An off-centre donor in a parabolic wire and a parallel magnetic field

The confinement has ω_x = 2 and ω_y = 2, and B = 1 lies along z. In effective atomic units and without spin, H = ½(p + A)² + 2(x − 0.5)² + 2y² − 1/r, with A = (−½y, ½x, 0). Enclose E, the lowest level with even parity under z → −z, in the 3D continuum.

Bounds, including intermediate ones, are rounded outwards (lower ones down, upper ones up). Gaps and percentages come from the printed numbers.

Expanded, H = H₀ − 1/r with H₀ = ½p² + 2.125ρ² − 2x + ½L_z + 0.5, where ρ² = x² + y². Its normal modes have Ω⁴ − 9Ω² + 16 = 0, or Ω = 1.562 and 2.562, and motion along z is free. So its spectrum in the sector starts at E₀ ≈ 2.062.

By the diamagnetic inequality, 0.28(p + A)² − 1/r ≥ −0.5/0.56. The rest of H is at least 1.344, so E ≥ 0.451. Giving 0.27p² to the attraction puts its level n = 1 at −0.5/0.54. Then H₀ − 0.27p² has Ω⁴ − 4.41Ω² + 2.907 = 0, or Ω = 0.8982 and 1.898; and a classical minimum of −27/682, so it's at least 1.358. Together, E ≥ 0.432. From above, the trial function e^(−λr) with nℓ, m = 1s, 0 has ⟨H⟩ = 0.5λ² − λ + 0.5 + 4.25/λ², and λ = 2 gives E ≤ 1.563.

To prove E ≥ ε, show that H − ε has no negative eigenvalue. For a share t of the kinetic energy, write H − ε = [t(p² + λ²)/2 − 1/r] + W. The bracket is diagonal in the Sturmians, which are Coulomb functions with the common exponent λ and ⟨1/r⟩ = 1. Its entries are tλn − 1, with n = radial nodes + ℓ + 1, so only the first few are negative. If W ≥ 0, then W ≥ WP(PWP)⁻¹PW for any projector P (Aronszajn), and with P on a few Sturmians that leaves a finite matrix. For one function φ, with w = ⟨s, Wφ⟩ on each Sturmian s, the determinant changes sign, so that one negative eigenvalue is lifted, if ⟨φ, Wφ⟩ + Σw²/(tλn − 1) < 0. Sturmians left out of a table have w = 0.

Take t = 0.3, λ = 2.5 and ε = 0.77. Then H₀ − 0.15p² has Ω⁴ − 6.45Ω² + 7.425625 = 0, or Ω = 1.2248 and 2.2248; and a classical minimum of −3/218, so it's at least 1.7110. That is at least ε + tλ²/2 = 1.7075, so W ≥ 0. For the single Sturmian φ with nℓ, m = 1s, 0, which L_z annihilates,
  Wφ = [1.75/r − 3.395 + 2.125ρ² − 2x]φ.
The table has each operator's element between s and φ at λ = 1. By scaling, w is their sum with the weights −3.395/2.5 = −1.358, 2.125/2.5³ = 0.136 and −2/2.5² = −0.32, plus 1.75 for s = φ.
s (nℓ, m) | overlap | ρ² | x | w | tλn − 1 | w²/(tλn − 1)
1s, 0 | 1 | 2 | 0 | 0.6640 | −0.25 | −1.764
2s, 0 | −√2/2 | −3√2 | 0 | 0.3833 | 0.5 | 0.2938
2p, 1 | 0 | 0 | −1 | 0.3200 | 0.5 | 0.2048
2p, −1 | 0 | 0 | 1 | −0.3200 | 0.5 | 0.2048
3s, 0 | 0 | 2√3 | 0 | 0.4711 | 1.25 | 0.1775
3p, 1 | 0 | 0 | 1/2 | −0.1600 | 1.25 | 0.02048
3p, −1 | 0 | 0 | −1/2 | 0.1600 | 1.25 | 0.02048
3d, 0 | 0 | −√6 | 0 | −0.3331 | 1.25 | 0.08876
4s, 0 | 0 | −1 | 0 | −0.1360 | 2 | 0.009248
4d, 0 | 0 | 1 | 0 | 0.1360 | 2 | 0.009248
The last column and ⟨φ, Wφ⟩ = 0.6640 add up to −0.071 < 0. That lifts the bracket's only negative entry, so E ≥ 0.77.

Now P takes all Sturmians with n ≤ N. The upper bound is Rayleigh–Ritz's in the same shells, with its own λ, and both are checked in interval arithmetic.
N | functions | λ | t | lower | upper | gap/binding | seconds, given λ
1 | 1 | 2.5 | 0.3 | 0.77 | 1.57 | 0.72 | 0.02
2 | 4 | 3.5 | 0.17 | 0.82 | 1.16 | 0.30 | 0.02
3 | 10 | 2.5 | 0.274 | 0.887 | 1.035 | 0.13 | 0.02
5 | 35 | 2.5 | 0.264 | 0.928 | 0.959 | 0.028 | 0.04
7 | 84 | 4 | 0.123 | 0.9417 | 0.9475 | 0.0052 | 0.08
10 | 220 | 4 | 0.122 | 0.94472 | 0.94527 | 4.9e-4 | 0.4
14 | 560 | 4 | 0.122 | 0.945058 | 0.945087 | 2.6e-5 | 3
With E₀ ≈ 2.0615528, the binding energy obeys 1.116465 ≤ E₀ − E ≤ 1.116495, and relative gaps use its lower end. The earlier lower bounds fall short of the best upper one by 44% (diamagnetic inequality), 46% (shared kinetic energy) and 16% (one-function projection).

Keeping only the lowest angular momenta, at N = 10 and the same λ, with t searched afresh:
max ℓ | its weight in ψ at N = 14 (uncertified) | lower | upper
0 | 0.8332 | 0.72 | 1.38
1 | 0.1133 | 0.878 | 1.07
2 | 0.0392 | 0.916 | 0.991
3 | 0.0096 | 0.933 | 0.961
4 | 0.0030 | 0.9391 | 0.9527

The best Ritz function's moments (uncertified), with the first trial's in brackets, are ⟨1/r⟩ ≈ 1.52 (2.00), ⟨x²⟩ ≈ 0.329 (0.250), ⟨y²⟩ ≈ 0.200 (0.250), ⟨z²⟩ ≈ 0.535 (0.250), ⟨x⟩ ≈ 0.337 (0) and ⟨L_z⟩ ≈ −0.0580 (0).

Varying the offset, which leaves E₀ the same:
offset | binding at least | at most
0.05 | 1.2919 | 1.2920
0.3 | 1.2266 | 1.2267
0.5 | 1.1164 | 1.1165
0.65 | 1.0110 | 1.0113

The sector's lowest level of H + gx is concave in g, and its slope is the mean ⟨x⟩. So the chords between lower bounds at ±g and E ≤ 0.945087 enclose that mean.
g | lower at g | lower at −g | mean ≥ | ≤
0.6 | 1.113236 | 0.705419 | 0.28 | 0.40
0.06 | 0.964936 | 0.924465 | 0.330 | 0.344
0.006 | 0.947077 | 0.943028 | 0.331 | 0.344